Casimir bounds for a Heisenberg magnet on a graph of eleven sites and 14 bonds

Site i has spin sᵢ and spin vector Sᵢ (ħ = 1). Enclose the lowest eigenvalue E₀ of
  (a) H = S₁·S₂ + S₂·S₃ + 2S₂·S₄ + 3S₃·S₄ + 2S₄·S₅ + 2S₄·S₆ + 2S₅·S₇ + 2S₅·S₈ + 2S₆·S₇ + 2S₆·S₈ + 3S₈·S₉ + 2S₈·S₁₀ + S₉·S₁₀ + S₁₀·S₁₁, with all spins 3/2
  (b) H = S₁·S₂ + S₂·S₃ + 2S₂·S₄ + S₃·S₄ + 2S₄·S₅ + 2S₄·S₆ + S₅·S₇ + 2S₅·S₈ + S₆·S₇ + 2S₆·S₈ + S₈·S₉ + 2S₈·S₁₀ + S₉·S₁₀ + S₁₀·S₁₁, with all spins 1/2
  (c) H = S₁·S₂ + 3S₂·S₃ + 3S₂·S₄ + 3S₃·S₄ + 4S₄·S₅ + 4S₄·S₆ + 4S₅·S₇ + 4S₅·S₈ + 4S₆·S₇ + 4S₆·S₈ + 3S₈·S₉ + 3S₈·S₁₀ + 3S₉·S₁₀ + S₁₀·S₁₁, with spin 1 on sites 1 and 11; 2 on sites 2, 7 and 10; 3/2 on sites 3, 4, 5, 6, 8 and 9

Bounds are rounded outwards (lower ones down, upper ones up). Percentages come from the rounded numbers as printed.

(a) Giving each term its own lowest eigenvalue, E₀ ≥ −195/2. Larger blocks can do better, and the addition of angular momenta solves some of them.

If the spins of two groups of sites add up to p ≥ q, the scalar product of their spin vectors is at least −q(p + 1). Allowing stars (a site with some of its neighbours), write H as the sum of the left sides in
  S₃·S₄ ≥ −(3/2)·(5/2) = −15/4
  S₈·S₉ ≥ −15/4
  S₂·(S₁ + S₃) ≥ −(3/2)·4 = −6
  2S₄·(S₂ + S₃ + S₅ + S₆) ≥ −2·(3/2)·7 = −21
  2S₇·(S₅ + S₆) ≥ −2·(3/2)·4 = −12
  2S₈·(S₅ + S₆ + S₉ + S₁₀) ≥ −21
  S₁₀·(S₉ + S₁₁) ≥ −6
The shared terms add up: 1 + 2 = 3 for S₃·S₄, S₈·S₉. So E₀ ≥ −147/2 = −73.5.

Over all pairs of a group with total spin S, Σ Sᵢ·Sⱼ = [S(S+1) − Σ sᵢ(sᵢ+1)]/2. Allowing fully connected groups, write H as the sum of the left sides in
  S₁·S₂ ≥ −15/4
  S₁₀·S₁₁ ≥ −15/4
  S₄·(S₃ + S₅ + S₆) ≥ −(3/2)·(11/2) = −33/4
  S₄·(S₂ + S₃ + S₅ + S₆) ≥ −(3/2)·7 = −21/2
  2S₇·(S₅ + S₆) ≥ −12
  S₈·(S₅ + S₆ + S₉) ≥ −33/4
  S₈·(S₅ + S₆ + S₉ + S₁₀) ≥ −21/2
  S₂·S₃ + S₂·S₄ + S₃·S₄ ≥ (3/4 − 3·(15/4))/2 = −21/4
  S₈·S₉ + S₈·S₁₀ + S₉·S₁₀ ≥ −21/4
Here 1 + 1 + 1 = 3 for S₃·S₄, S₈·S₉; 1 + 1 = 2 for S₄·S₅, S₄·S₆, S₂·S₄, S₅·S₈, S₆·S₈, S₈·S₁₀. So E₀ ≥ −135/2 = −67.5. Allowing bipartite blocks (two groups with every bond between them) gains nothing.

For an upper bound, take the state with
  S₅ + S₆ + S₉ + S₁₀ (spin 6) and S₇ + S₈ (spin 3) coupled to spin 3 down, with scalar product −21 and ⟨S₅ᶻ⟩ = ⟨S₆ᶻ⟩ = ⟨S₉ᶻ⟩ = ⟨S₁₀ᶻ⟩ = −21/16, ⟨S₇ᶻ⟩ = ⟨S₈ᶻ⟩ = 9/8
  S₁ᶻ = S₁₁ᶻ = S₄ᶻ = 3/2, S₂ᶻ = S₃ᶻ = −3/2
In a group of sites at its largest spin p, Sᵢ acts as sᵢ/p times the group's spin, and an inner bond gives sᵢsⱼ. The moments follow from a rule: if spins p and q are coupled to total spin S with Sᶻ = S, the first has the mean z component [S(S+1) + p(p+1) − q(q+1)]/(2S + 2). A bond between separate factors of the state gives ⟨Sᵢᶻ⟩⟨Sⱼᶻ⟩. This gives ⟨H⟩ = (3/2)·(−3/2) + (−3/2)·(−3/2) + 2·(−3/2)·(3/2) + 3·(−3/2)·(3/2) + 2·(3/2)·(−21/16) + 2·(3/2)·(−21/16) + 2·(−21/8) + 2·(−21/8) + 2·(−21/8) + 2·(−21/8) + 3·(−21/8) + 2·(−21/8) + 9/4 + (−21/16)·(3/2) = −1695/32 ≤ −52.9687.

Hence −67.5 ≤ E₀ ≤ −52.9687, a gap of 27% of the trial energy's depth below the spectrum's mean (at 0).

(b) Term by term, E₀ ≥ −15.

Allowing stars, write H as the sum of the left sides in
  S₂·(S₁ + S₃ + S₄) ≥ −(1/2)·(5/2) = −5/4
  S₄·(S₂ + S₃ + S₅ + S₆) ≥ −(1/2)·3 = −3/2
  S₅·(S₄ + S₇ + S₈) ≥ −5/4
  S₆·(S₄ + S₇ + S₈) ≥ −5/4
  S₈·(S₅ + S₆ + S₉ + S₁₀) ≥ −3/2
  S₁₀·(S₈ + S₉ + S₁₁) ≥ −5/4
Here 1 + 1 = 2 for S₂·S₄, S₄·S₅, S₄·S₆, S₅·S₈, S₆·S₈, S₈·S₁₀. So E₀ ≥ −8. Allowing fully connected groups gains nothing. Allowing bipartite blocks gains nothing.

For an upper bound, take the state with
  S₂ and S₁ + S₃ (spin 1) coupled to spin 1/2 up, with scalar product −1 and ⟨S₁ᶻ⟩ = ⟨S₃ᶻ⟩ = 1/3, ⟨S₂ᶻ⟩ = −1/6
  S₅ + S₆ + S₉ (spin 3/2) and S₄ + S₇ + S₈ (spin 3/2) coupled to spin 0, with scalar product −15/4
  the singlet S₁₀·S₁₁ = −3/4
This gives ⟨H⟩ = −1/2 − 1/2 + 2·(−5/12) + 2·(−5/12) − 5/12 + 2·(−5/12) − 5/12 + 2·(−5/12) − 5/12 − 3/4 = −19/3 ≤ −6.3333.

Hence −8 ≤ E₀ ≤ −6.3333, a gap of 26% of the trial energy's depth below the spectrum's mean (at 0). Numerically (uncertified) E₀ ≈ −6.7804, so the lower bound has 73% of the slack.

(c) Term by term, E₀ ≥ −357/2.

Allowing stars, write H as the sum of the left sides in
  (1/2)S₂·(S₃ + S₄) ≥ −(1/2)·2·4 = −4
  S₂·(S₁ + S₃ + S₄) ≥ −2·5 = −10
  (3/2)S₃·(S₂ + S₄) ≥ −(3/2)·(3/2)·(9/2) = −81/8
  (3/2)S₄·(S₂ + S₃ + S₅ + S₆) ≥ −(3/2)·(3/2)·(15/2) = −135/8
  (5/2)S₅·(S₄ + S₇ + S₈) ≥ −(5/2)·(3/2)·6 = −45/2
  (5/2)S₆·(S₄ + S₇ + S₈) ≥ −45/2
  (3/2)S₇·(S₅ + S₆) ≥ −(3/2)·2·4 = −12
  (3/2)S₈·(S₅ + S₆ + S₉ + S₁₀) ≥ −135/8
  (3/2)S₉·(S₈ + S₁₀) ≥ −81/8
  (1/2)S₁₀·(S₈ + S₉) ≥ −4
  S₁₀·(S₈ + S₉ + S₁₁) ≥ −10
Here 1/2 + 1 + 3/2 = 3 for S₂·S₃, S₂·S₄; 3/2 + 3/2 = 3 for S₃·S₄, S₈·S₉; 3/2 + 5/2 = 4 for S₄·S₅, S₄·S₆; 5/2 + 3/2 = 4 for S₅·S₇, S₅·S₈, S₆·S₇, S₆·S₈; 3/2 + 1/2 + 1 = 3 for S₈·S₁₀, S₉·S₁₀. So E₀ ≥ −139.

Allowing fully connected groups, write H as the sum of the left sides in
  S₁·S₂ ≥ −1·3 = −3
  S₁₀·S₁₁ ≥ −3
  4S₅·(S₄ + S₇ + S₈) ≥ −4·(3/2)·6 = −36
  4S₆·(S₄ + S₇ + S₈) ≥ −36
  3[S₂·S₃ + S₂·S₄ + S₃·S₄] ≥ 3(0 − 6 − 2·(15/4))/2 = −81/4
  3[S₈·S₉ + S₈·S₁₀ + S₉·S₁₀] ≥ 3(0 − 2·(15/4) − 6)/2 = −81/4
So E₀ ≥ −237/2 = −118.5. Allowing bipartite blocks gains nothing.

For an upper bound, take the state with
  S₁ + S₃ (spin 5/2) and S₂ coupled to spin 1/2 up, with scalar product −7 and ⟨S₁ᶻ⟩ = 7/15, ⟨S₂ᶻ⟩ = −2/3, ⟨S₃ᶻ⟩ = 7/10
  S₄ + S₇ + S₈ (spin 5) and S₅ + S₆ (spin 3) coupled to spin 2 down, with scalar product −18 and ⟨S₄ᶻ⟩ = ⟨S₈ᶻ⟩ = −6/5, ⟨S₅ᶻ⟩ = ⟨S₆ᶻ⟩ = 1, ⟨S₇ᶻ⟩ = −8/5
  S₉ and S₁₀ coupled to spin 1/2 up, with scalar product −9/2 and ⟨S₉ᶻ⟩ = −1/2, ⟨S₁₀ᶻ⟩ = 1
  S₁₁ᶻ = −1
This gives ⟨H⟩ = −14/5 + 3·(−21/5) + 3·(−2/3)·(−6/5) + 3·(7/10)·(−6/5) + 4·(−27/10) + 4·(−27/10) + 4·(−18/5) + 4·(−27/10) + 4·(−18/5) + 4·(−27/10) + 3·(−6/5)·(−1/2) + 3·(−6/5) + 3·(−9/2) − 1 = −103.82.

Hence −118.5 ≤ E₀ ≤ −103.82, a gap of 14% of the trial energy's depth below the spectrum's mean (at 0).